Weighted clusters for the spin-1/2 ring-exchange model on a modulated simple cubic lattice, J = (0.4, 0.5, 1, 0.2), K = 0.1

Spins 1/2 sit on an infinite simple cubic lattice with a periodic pattern of couplings. Its 3D cell has four sites (A, B, C, D), and B(1,0,0) is B shifted by (1,0,0) cells. Each cell's twelve bonds form four symmetry classes:
class 1, J₁ = 0.4: A–B, A–B(1,0,0), A–B(0,0,−1), A–B(1,0,−1) (making sheets)
class 2, J₂ = 0.5: A–C, A–C(0,−1,0) (making chains)
class 3, J₃ = 1: C–D, C–D(1,0,0), C–D(0,0,−1), C–D(1,0,−1) (making sheets)
class 4, J₄ = 0.2: B–D, B–D(0,−1,0) (making chains)
H = Σ J Sᵢ·Sⱼ + K Σ R counts each bond once, with K = 0.1 and ħ = 1. Each cell has a term R on the rings A–B–A(0,0,1)–B(1,0,0) and A–B(1,0,−1)–A(1,0,0)–B(1,0,0). It is the cyclic permutation of the four spins plus its inverse. Bound the ground-state energy per site, e.

Bounds are rounded outwards (lower ones down, upper ones up). Unless stated otherwise, gaps and percentages come from the printed numbers.

Let c₁, c₂, c₃, c₄ be the means of ⟨S·S⟩ over each class and r that of ⟨R⟩ over the rings. Then e = 0.4 c₁ + 0.25 c₂ + c₃ + 0.1 c₄ + 0.05 r. One bond has S·S = −3/4, 1/4 at total spin 0, 1, with levels −0.3, 0.1 in class 1; −0.375, 0.125 in class 2; −0.75, 0.25 in class 3; −0.15, 0.05 in class 4. R lies between −2 and 2. Term by term, e ≥ −0.3 − (1/2) × 0.375 − 0.75 − (1/2) × 0.15 − (1/2) × 0.2 = −1.4125.

Any state bounds e from above. These repeat a unit along the given cell vectors, perhaps with commuting or disjoint gates on top, so that interval arithmetic can evaluate them on the infinite lattice.
optimized unit | repeated by | e ≤
four unentangled spins | (1,0,0) (0,1,0) (0,0,1) | −0.4375 + 10⁻⁶
two 12-site clusters | (2,1,−1) (1,−1,1) (0,1,1) | −0.4991
one 16-site cluster joined by four 4-site gates | (2,0,0) (1,0,−2) (0,1,0) | −0.5235

For Anderson's cluster bound, spread one cell's total couplings, 1.6 for c₁, 1 for c₂, 4 for c₃, 0.4 for c₄ and 0.2 for r, over the matching terms in a cluster, to make an operator W. Averaged over its symmetry copies, ⟨W⟩ = 4e in the ground state, so e ≥ λ/4 for its lowest eigenvalue λ. The weights can be tuned, and other terms added with weights that cancel over equivalent places, since neither changes that average. These are five of 38 clusters tried with tuned weights, each the best trade-off of bound and simplicity in its size range, except III, picked as a weaker contrast:
I, a class-3 square with five of its 16 neighbours: C, D, C(−1,0,0), D(0,0,−1), A(−1,0,0), B, B(0,0,−1), A, A(−1,1,0)
II, a hexagon with five of its 20 neighbours: A, B, D, C(−1,0,0), D(0,0,−1), B(0,0,−1), A(−1,0,0), C, A(−1,1,0), C(0,0,1), C(0,0,−1)
III, a class-3 square with eight of its 16 neighbours: C, D, C(−1,0,0), D(0,0,−1), A, A(−1,0,0), A(0,1,0), A(−1,1,0), B, B(0,1,0), B(0,0,−1), B(0,1,−1)
IV, a square with nine of its 16 neighbours: A, B, D, C, A(−1,0,1), C(−1,0,1), A(−1,0,0), A(0,0,1), B(1,0,0), B(0,0,−1), C(−1,0,0), C(0,0,1), A(0,1,0)
V, a class-2 bond with its ten neighbours and four further sites: A, C, A(0,1,0), C(0,−1,0), B, B(1,0,0), B(0,0,−1), B(1,0,−1), D, D(1,0,0), D(0,0,−1), D(1,0,−1), A(1,0,0), A(−1,0,0), A(0,0,1), A(0,0,−1)

The table has certified lower bounds on e, with the number of free weights in brackets. The gap is from a row's best bound to the best trial state's energy, relative to 0.5360, that state's depth below the infinite-temperature energy 0.0125.
cluster | sites | bonds by class | equal weights | tuned weights | added pair terms | added four-site terms | gap | seconds
I | 9 | 4+3+4+2 | −0.7175 | −0.7167 (4) | −0.7157 (9) | −0.7152 (70) | 36% | 1
II | 11 | 4+3+6+2 | −0.6765 | −0.6644 (5) | −0.6535 (14) | −0.6494 (122) | 23% | 13
III | 12 | 8+4+4+4 | −0.7140 | none free | none free | none free | 36% | 0.1
IV | 13 | 8+5+4+1 | −0.6393 | −0.6293 (9) | −0.6218 (30) | not run | 18% | 3
V | 16 | 12+3+4+4 | −0.6258 | −0.5932 (3) | −0.5897 (7) | not run | 12% | 18
On V, tuned weights close 32% of the gap from −0.6258 and added pair terms 3.4%. The 11 sites of II beat the 12 of III by 0.0646.

Number the sites of V from 1 to 16. Each row's terms share its weight evenly.
for | terms | equal weight | mean in a ground state of that W | tuned weight
c₁ | 1–5, 1–6, 1–7, 1–8 | 8/15 | −0.109 | 0.9
c₁ | 5–14, 5–15, 6–13, 6–15, 7–14, 7–16, 8–13, 8–16 | 16/15 | −0.410 | 0.7
c₂ | 1–2 | 1/3 | −0.111 | 0.6
c₂ | 1–4 | 1/3 | −0.649 | 0
c₂ | 2–3 | 1/3 | −0.216 | 0.4
c₃ | 2–9, 2–10, 2–11, 2–12 | 4 | −0.369 | 4
c₄ | 5–9, 6–10, 7–11, 8–12 | 0.4 | −0.246 | 0.4
r | 1–5–15–6, 1–8–13–6, 14–7–1–5, 16–7–1–8 | 0.2 | −0.543 | 0.2
Equal weights let c₂ be −0.649 on 1–4 but −0.111 on the equivalent 1–2. Tuning gives these two terms the weights 0 and 0.60, and both means become −0.233 in a mixture of the tuned W's lowest states. For total Sᶻ = 1, 2, 3, 4, 5, W's lowest levels are −2.3728, −2.3728, −2.3728, −2.2863, −2.1070, and no other sector goes below the least of them. With these rounded weights, interval Cholesky factorization proves W ≥ −2.3728, so e ≥ −0.5932.

That optimum still tells apart operators that the lattice makes equivalent. Added terms equalize the sets (a), (b) and (c) in turn.
set | added terms | mean just before its turn | weight
(a) | S·S on 1–9, 1–10, 1–11, 1–12 | 0.211 | −0.2
(a) | S·S on 3–9, 3–10, 3–11, 3–12 | 0.236 | 0.34
(a) | S·S on 9–14, 9–15, 10–13, 10–15, 11–14, 11–16, 12–13, 12–16 | 0.220 | −0.14
(b) | S·S on 2–13, 2–14, 2–15, 2–16 | −0.165 | 0.2
(b) | S·S on 4–13, 4–14, 4–15, 4–16 | −0.283 | −0.2
(c) | S·S on 2–5, 2–6, 2–7, 2–8 | 0.204 | 0.31
(c) | S·S on 4–5, 4–6, 4–7, 4–8 | 0.162 | −0.31
The eight earlier weights are now 0.9, 0.7, 0.51, 0.02, 0.47, 4, 0.4, 0.2. With this rounding, W ≥ −2.3596, so e ≥ −0.5899, a gain of 0.0033. With unrounded weights, the three steps bring 35%, 25% and 41% of the gain (101% in all, owing to rounding). The table's −0.5897 comes from a separate certificate, with the weights tuned to seven decimals.

The best lower bound is the table's entry for V with added pair terms, whose certificate isn't printed. So −0.5897 ≤ e ≤ −0.5235, which is 0.0860 to 0.1522 below the unentangled state's −0.4375. Diagonalizing 20 sites with periods (2,0,−1) (1,−1,1) (0,1,1) gives an uncertified −0.5654.
uncertified mean | optimum of cluster V | best trial state | difference × coefficient in e
c₁ | −0.3077 | −0.2987 | 0.0036
c₂ | −0.2235 | −0.2351 | −0.0029
c₃ | −0.3626 | −0.3204 | 0.0422
c₄ | −0.3219 | −0.2206 | 0.0101
r | −0.3170 | −0.0584 | 0.0129
The last column adds up to 0.0659, which differs from cluster V's gap of 0.0662 owing to rounding.

Retuning cluster IV, without added terms, at other values of K gives these bounds, beside some of its uncertified means:
K | e ≥ | r
−0.5 | −0.8792 | 1.43
−0.3 | −0.7480 | 1.16
−0.1 | −0.6510 | 0.75
0.3 | −0.7540 | −1.60
0.5 | −0.9323 | −1.91
0.9 | −1.3180 | −1.94
Used as a trial state at another K, the original ground state has energy e + (0.5 r)(K − 0.1), which can't be below that row's bound. Since e ≤ −0.5235, K = 0.9 gives r ≥ (−1.3180 + 0.5235)/0.4 ≥ −1.987 and K = −0.3 gives r ≤ (−0.7480 + 0.5235)/(−0.2) ≤ 1.123.